Enclosing the natural occupation numbers of AsSe⁺

AsSe⁺ has a bond of 2.08 Å, with z pointing from As to Se. Ĥ is the Coulomb Hamiltonian of 10 electrons (56 more are frozen) in 8 orbitals: 13σ² 14σ² 15σ² 7π⁴ of Hartree–Fock (RHF) in cc-pVTZ, and the 3 virtual combinations closest to the STO-3G space. Its rounded integrals define a finite-basis problem, not the continuum one. Energies are in mEh, with totals counted from E(RHF) = −4633.861 Eh. The Fock levels are 13σ −1210 (64% on Se), 14σ −927 (59% on As), 15σ −677 (52% on As), 7π −634 (67% on Se), 8π −217 (67% on As) and 16σ 53 (54% on As). Percentages are uncertified weights of orbitals on atoms and, below, of vectors in excitations i → a of the RHF determinant (only the largest are listed).

ψ is the lowest of 328 ¹A₁ states (in C₂v), and n₁ ≥ … ≥ n₈ are the eigenvalues of its spin-summed one-electron density matrix. Given sharp floors L under its energy and β under the next level, bound them from the energies E and occupations of trial states φ: Ritz vectors in the Hartree–Fock determinant's Krylov spaces. Bounds are rounded outwards. Widths are taken from the printed bounds; other table entries, intermediate steps and diagnostics use unrounded values.

As an exception, sums of occupations come from their rounded bounds. The margin (±) from Weyl's inequality is rounded up.

The second ¹A₁ level (91% 7π → 8π), rounded down, is β = 82. A verified Cholesky factorization of Ĥ − β plus a rank-one term proves that only ψ lies below it (this step needs the whole matrix, and is not timed below). A converged Temple bound gives L ≈ −90.325. By Eckart, the angle between φ and ψ has sin²θ ≤ (E − L)/(β − L). Half of any orbital's occupation is a probability, sin²α, and no measurement separates two states by more than their angle, so α moves by at most θ. By min–max this holds for each n_k.

Krylov 4 lies 2.7488 above L, so θ ≤ arcsin √(2.7488/172.325) ≈ 0.1267. Its n₆ = 0.0774 has α = 0.1980, so ψ's lies between 2 sin²(0.1980 − θ) and 2 sin²(0.1980 + θ), in [0.010, 0.204]. Its n₅ = 1.9337 has α = 1.3877, so ψ's lies between 2 sin²(1.3877 − θ) and 2 sin²(1.3877 + θ), in [1.814, 1.994]. Weyl's inequality with the trace distance gives only n₆ = 0.0774 ± 0.253, which does not even prove it positive. The last column divides by the uncertified true n₆ = 0.0941.
φ | dimension | ms to find φ | E − L | θ ≤ | true θ (uncertified) | n₅ of φ | of ψ | n₆ of φ | of ψ | width/n₆
RHF | 1 | <0.1 | 90.3 | 0.810 | 0.34 | 2 | [0.951, 2] | 0 | [0, 1.049] | 11
Krylov 2 | 2 | 0.4 | 18.1 | 0.330 | 0.17 | 1.9687 | [1.613, 2] | 0.0384 | [0, 0.409] | 4.3
Krylov 4 | 4 | 0.6 | 2.75 | 0.127 | 0.084 | 1.9337 | [1.814, 1.994] | 0.0774 | [0.010, 0.204] | 2.1
Krylov 6 | 6 | 0.8 | 0.544 | 0.0563 | 0.038 | 1.9191 | [1.869, 1.958] | 0.0915 | [0.050, 0.145] | 1.0
Krylov 8 | 8 | 1 | 0.0804 | 0.0217 | 0.013 | 1.9158 | [1.897, 1.933] | 0.0942 | [0.076, 0.114] | 0.40
Krylov 12 | 12 | 1 | 0.000554 | 0.00180 | 0.00089 | 1.9157 | [1.9142, 1.9172] | 0.0941 | [0.0926, 0.0957] | 0.033

With Krylov 12's θ ≤ 0.00180:
occupation | φ's natural orbital | in φ | α | in ψ
n₁ | 82% 13σ | 1.9967 | 1.5303 | [1.99643, 1.99702]
n₂ | 82% 14σ | 1.9827 | 1.4777 | [1.9820, 1.9834]
n₃ | 94% 15σ | 1.9667 | 1.4414 | [1.9657, 1.9677]
n₄, n₅ | 100% 7π | 1.9157 | 1.3641 | [1.9142, 1.9172]
n₆, n₇ | 100% 8π | 0.0941 | 0.2187 | [0.0926, 0.0957]
n₈ | 100% 16σ | 0.0341 | 0.1310 | [0.0332, 0.0351]

The weak occupations, from n₆ on, add up to [0.2184, 0.2265], while 10 less the others gives [0.2174, 0.2275]. Between 0.02 and 1.98, a common rule for choosing active orbitals, lie n₃ to n₈, and provably no others. Lowering L by 0.1 would widen n₆ to [0.074, 0.116], by 1 to [0.040, 0.169] and by 10 to [0, 0.387].

Varying As–Se, with new orbitals, Krylov 12 gives:
As–Se | E − L | β − L | θ ≤ | n₅ of φ | of ψ | n₆ of φ | of ψ
1.80 Å | 0.000156 | 242 | 0.000803 | 1.9505 (7π) | [1.9499, 1.9510] | 0.0597 (8π) | [0.0591, 0.0603]
2.08 Å | 0.000554 | 172 | 0.00180 | 1.9157 (7π) | [1.9142, 1.9172] | 0.0941 (8π) | [0.0926, 0.0957]
2.40 Å | 0.00715 | 116 | 0.00784 | 1.8524 (7π) | [1.844, 1.861] | 0.1567 (8π) | [0.148, 0.166]
2.80 Å | 0.295 | 71 | 0.0644 | 1.7428 (7π) | [1.650, 1.823] | 0.2656 (8π) | [0.184, 0.359]
3.30 Å | 6.34 | 31 | 0.466 | 1.6421 (7π) | [0.768, 2] | 0.3698 (8π) | [0, 1.247]

So n₆ rises at each step up to 2.80 Å.